Is Seidl's plan optimal for four particles with a Lorentzian repulsion?

On a continuous line, the unit cells from x = 0 to 8 have constant densities ρ = A 0.2, B 0.2, C 0.25, D 0.3, E 0.4, F 0.85, G 0.95, H 0.85. Pairs at distance d repel with w = 4/(d² + 4). V is the least mean repulsion of any plan, a joint distribution of the 4 positions with density ρ.

Bounds on V are rounded outwards (lower ones down, upper ones up), and percentages come from the printed numbers. Numbers after “at least” are rounded down, and those after “within” up.

With ∫xρ = 21.1 and ∫x²ρ ≈ 127.833, the mean d² of a pair is at most (2/3)(127.833 − 445.21/4) ≈ 11.02, which would need a fixed centre of mass. As w is falling and convex in d², V ≥ 1.597.

The running totals of ρ are 0.2, 0.4, 0.65, 0.95, 1.35, 2.2, 3.15, 4. Seidl's plan puts particles where they reach t, t + 1, t + 2 and t + 3, for t uniform in (0, 1), moving linearly through
t | positions | repulsion, at the unrounded positions
0 | 0, 4.13, 5.76, 6.84 | 2.101
0.15 | 0.75, 4.5, 5.94, 7 | 2.273
0.2 | 1, 4.63, 6, 7.06 | 2.333
0.35 | 1.75, 5, 6.16, 7.24 | 2.531
0.4 | 2, 5.06, 6.21, 7.29 | 2.577
0.65 | 3, 5.35, 6.47, 7.59 | 2.797
0.95 | 4, 5.71, 6.79, 7.94 | 3.092
1 | 4.13, 5.76, 6.84, 8 | 3.128
Integrating over t gives V ≤ 2.641131. The plan would be optimal if w were convex in d, but w is concave below d ≈ 1.15. The tangent at d = 2 stays under w down to 0, and using it on that stretch makes w convex and gives V ≥ 2.563324. The two differ because neighbours come within 1.06.

A plan on cell centres becomes a continuous one, with the same distances, when all particles slide together across their cells. This one gives V ≤ 2.713:
probability | cells | d | repulsion, rounded
0.15 | AEGG | 4, 6, 6, 2, 2, 0 | 0.200 + 0.100 + 0.100 + 0.500 + 0.500 + 1.000 = 2.400
0.05 | AEGH | 4, 6, 7, 2, 3, 1 | 0.200 + 0.100 + 0.075 + 0.500 + 0.308 + 0.800 = 1.983
0.15 | BEGH | 3, 5, 6, 2, 3, 1 | 0.308 + 0.138 + 0.100 + 0.500 + 0.308 + 0.800 = 2.154
0.05 | BFFH | 4, 4, 6, 0, 2, 2 | 0.200 + 0.200 + 0.100 + 1.000 + 0.500 + 0.500 = 2.500
0.15 | CFFH | 3, 3, 5, 0, 2, 2 | 0.308 + 0.308 + 0.138 + 1.000 + 0.500 + 0.500 = 2.754
0.1 | CFGH | 3, 4, 5, 1, 2, 1 | 0.308 + 0.200 + 0.138 + 0.800 + 0.500 + 0.800 = 2.746
0.3 | DFGH | 2, 3, 4, 1, 2, 1 | 0.500 + 0.308 + 0.200 + 0.800 + 0.500 + 0.800 = 3.108
0.05 | EFGH | 1, 2, 3, 1, 2, 1 | 0.800 + 0.500 + 0.308 + 0.800 + 0.500 + 0.800 = 3.708

For a lower bound, take any plan and round each coordinate up or down at random, independently and without bias, to a mesh of spacing h. That adds a variance of h²/6 on average, so if w″ ≤ κ the repulsion rises by at most κh²/6 for each pair, or κh² in all. Here w″ peaks at d² = 4, and κ = 0.125 suffices. Whatever the plan, each cell's weight goes equally to its ends, giving node occupations m. So for any potential u on the nodes, the rounded plan costs at least the mesh bound, Σmu + min(repulsion − Σu), minimized over all their configurations. For h = 1, with an optimal u rounded:
x = 0, 1, 2, 3, 4, 5, 6, 7, 8: m = 0.1, 0.2, 0.225, 0.275, 0.35, 0.625, 0.9, 0.9, 0.425; u = 0, 0.17, 0.364, 0.681, 1.128, 1.512, 1.734, 1.585, 1.068
Rounded down, Σmu is 5.0839 and the minimum is −2.464, with particles at 4, 6, 6 and 8.

Finer meshes, with upper bounds from sliding plans across cells of side h (the best of which stands for V in gap/V), give
h | nodes | mesh bound | κh², rounded up | V ≥ | V ≤ | gap/V | time
1 | 9 | 2.619 | 0.125 | 2.494 | 2.713 | 8.3% | 0.01 s
1/2 | 17 | 2.630 | 0.032 | 2.598 | 2.666 | 2.6% | 0.01 s
1/4 | 33 | 2.6374 | 0.0079 | 2.6295 | 2.6433 | 0.52% | 0.05 s
1/8 | 65 | 2.6382 | 0.0020 | 2.6362 | 2.6399 | 0.14% | 0.7 s
1/16 | 129 | 2.63863 | 0.00049 | 2.63814 | 2.63897 | 0.031% | 8 s

In the finest mesh plan, particles can coincide, and the centre of mass has variance 0.30, against 0.33 in Seidl's. A particle's mean distance to its nearest neighbour, by its cell, is (uncertified)
cell | A | B | C | D | E | F | G | H
Seidl's plan | 3.88 | 3.37 | 2.71 | 2.03 | 1.44 | 1.11 | 1.09 | 1.11
mesh plan | 3.88 | 3.37 | 2.76 | 1.99 | 1.47 | 1.05 | 0.89 | 1.21

The best of these bounds are 2.63814 ≤ V ≤ 2.63897, so Seidl's plan is too high by at least 0.081%. Changing the range in w = s/(d² + s), and taking the better of the mesh h = 1/8 and the bounds from Seidl's plan:
s | V ≥ | V ≤ | Seidl's plan | which is
0.25 | 0.4304 | 0.4305 | 0.4305 | optimal, as the tangent at d = 0.5 leaves w unchanged at all its distances
1 | 1.2558 | 1.2559 | 1.2559 | optimal, as the tangent at d = 1 leaves w unchanged at all its distances
9 | 3.53692 | 3.53935 | 3.55008 | too high by at least 0.30%
36 | 4.85473 | 4.85574 | 4.88686 | too high by at least 0.64%